Casimir bounds for a Heisenberg magnet on an infinite two-leg ladder

Site i has spin sᵢ and spin vector Sᵢ (ħ = 1). H is the sum of h over all shifts of the site numbers by multiples of 2. Enclose the ground-state energy per cell, e₀, for
  (a) h = S₁·S₂ + S₁·S₃ + S₂·S₄, with all spins 3/2
  (b) h = S₁·S₂ + S₁·S₃ + S₂·S₄, with all spins 2
  (c) h = S₁·S₂ + 2S₁·S₃ + 2S₂·S₄, with all spins 5/2

(a) Giving each term its own lowest eigenvalue, e₀ ≥ −45/4. Larger blocks can do better, and the addition of angular momenta solves some of them. Translates of a term count as the same term.

If the spins of two groups of sites add up to p ≥ q, the scalar product of their spin vectors is at least −q(p + 1). Allowing stars (a site with some of its neighbours), write h as the sum of the left sides in
  (1/2)S₃·(S₁ + S₄ + S₅) ≥ −(1/2)·(3/2)·(11/2) = −33/8
  (1/2)S₄·(S₂ + S₃ + S₆) ≥ −33/8
The shared terms add up: (1/2)·2 = 1 for S₁·S₃, S₂·S₄; 1/2 + 1/2 = 1 for S₁·S₂. So e₀ ≥ −33/4 = −8.25. Allowing bipartite blocks (two groups with every bond between them) gains nothing.

For an upper bound, take the state, repeated every four sites, with
  S₁ᶻ = S₄ᶻ = −3/2, S₂ᶻ = S₃ᶻ = 3/2
A bond between separate factors of the state gives ⟨Sᵢᶻ⟩⟨Sⱼᶻ⟩. Two cells give e₀ ≤ [(−3/2)·(3/2) + (−3/2)·(3/2) + (3/2)·(−3/2) + (3/2)·(−3/2) + (3/2)·(−3/2) + (−3/2)·(3/2)]/2 = −27/4 = −6.75.

Hence −8.25 ≤ e₀ ≤ −6.75, a gap of 22% of the trial energy's depth below the spectrum's mean (at 0). A ring of 6 sites, which the trial state does not fit, gives −6.035 (uncertified).

(b) Term by term, e₀ ≥ −18.

Allowing stars, write h as the sum of the left sides in
  (1/2)S₃·(S₁ + S₄ + S₅) ≥ −(1/2)·2·7 = −7
  (1/2)S₄·(S₂ + S₃ + S₆) ≥ −7
Here (1/2)·2 = 1 for S₁·S₃, S₂·S₄; 1/2 + 1/2 = 1 for S₁·S₂. So e₀ ≥ −14. Allowing bipartite blocks gains nothing.

For an upper bound, take the state, repeated every four sites, with
  S₁ᶻ = S₄ᶻ = −2, S₂ᶻ = S₃ᶻ = 2
Two cells give e₀ ≤ [(−2)·2 + (−2)·2 + 2·(−2) + 2·(−2) + 2·(−2) + (−2)·2]/2 = −12.

Hence −14 ≤ e₀ ≤ −12, a gap of 17% of the trial energy's depth below the spectrum's mean (at 0). A ring of 6 sites, which the trial state does not fit, gives −10.041.

(c) Term by term, e₀ ≥ −175/4.

Allowing stars, write h as the sum of the left sides in
  S₃·(S₁ + S₄ + S₅) ≥ −(5/2)·(17/2) = −85/4
  S₄·(S₂ + S₆) ≥ −(5/2)·6 = −15
Here 1·2 = 2 for S₁·S₃, S₂·S₄. So e₀ ≥ −145/4 = −36.25. Allowing bipartite blocks gains nothing.

For an upper bound, take the state, repeated every four sites, with
  S₁ᶻ = S₄ᶻ = 5/2, S₂ᶻ = S₃ᶻ = −5/2
Two cells give e₀ ≤ [(5/2)·(−5/2) + 2·(5/2)·(−5/2) + 2·(−5/2)·(5/2) + (−5/2)·(5/2) + 2·(−5/2)·(5/2) + 2·(5/2)·(−5/2)]/2 = −125/4 = −31.25.

Hence −36.25 ≤ e₀ ≤ −31.25, a gap of 16% of the trial energy's depth below the spectrum's mean (at 0).